Bound states of a tree with one attractive vertex and one lead

The wires are AB, AC, CD, DE, EF of length 1. A half-infinite lead starts at B. A continuous ψ has the energy ∫ψ′² + Σαψ(vertex)², with α = −1/2 at E; α = 1 at A and D; α = 2 at F; α = 3 at B and C. Count the levels λ = −κ² below the continuum, and bound them.

Bounds on λ and κ are rounded outwards (lower ones down, upper ones up).

For given vertex values, named after the vertices, the least energy is approached with ψ linear on the wires and nearly constant on the leads:

3A² + 4B² + 5C² + 3D² + 3E²/2 + 3F² − 2AB − 2AC − 2CD − 2DE − 2EF
= 4(B − A/4)² + (11/4)(A − 4C/11)² + (51/11)(C − 11D/51)² + (142/51)(D − 51E/142)² + (81/71)(E − 71F/81)² + (172/81)F².

No square is negative, so nothing lies below zero.

Cutting every wire at its midpoint lowers all levels, and forcing ψ = 0 at a vertex's neighbours raises the lowest. Either way, each attractive vertex is left at the centre of a star, whose κ solves one equation.

vertex | cut star | pinned star
E | κ[2 tanh(κ/2)] = 1/2, κ ≤ 0.723 | unbound: Σ1/ℓ = 2 ≥ 1/2

So the stars only exclude levels below −0.523.

With R the inverse of the zero-energy form's matrix, changing one α by −1/Rᵥᵥ makes that form singular, and a level passes through zero.

vertex | α | Rᵥᵥ | the count becomes
A | 1 | 17/43 | 1 for α < −26/17 ≈ −1.53
B | 3 | 189/688 | 1 for α < −121/189 ≈ −0.640
C | 3 | 165/688 | 1 for α < −193/165 ≈ −1.17
D | 1 | 357/688 | 1 for α < −331/357 ≈ −0.927
E | −1/2 | 213/172 | 1 for α < −557/426 ≈ −1.31
F | 2 | 81/172 | 1 for α < −10/81 ≈ −0.123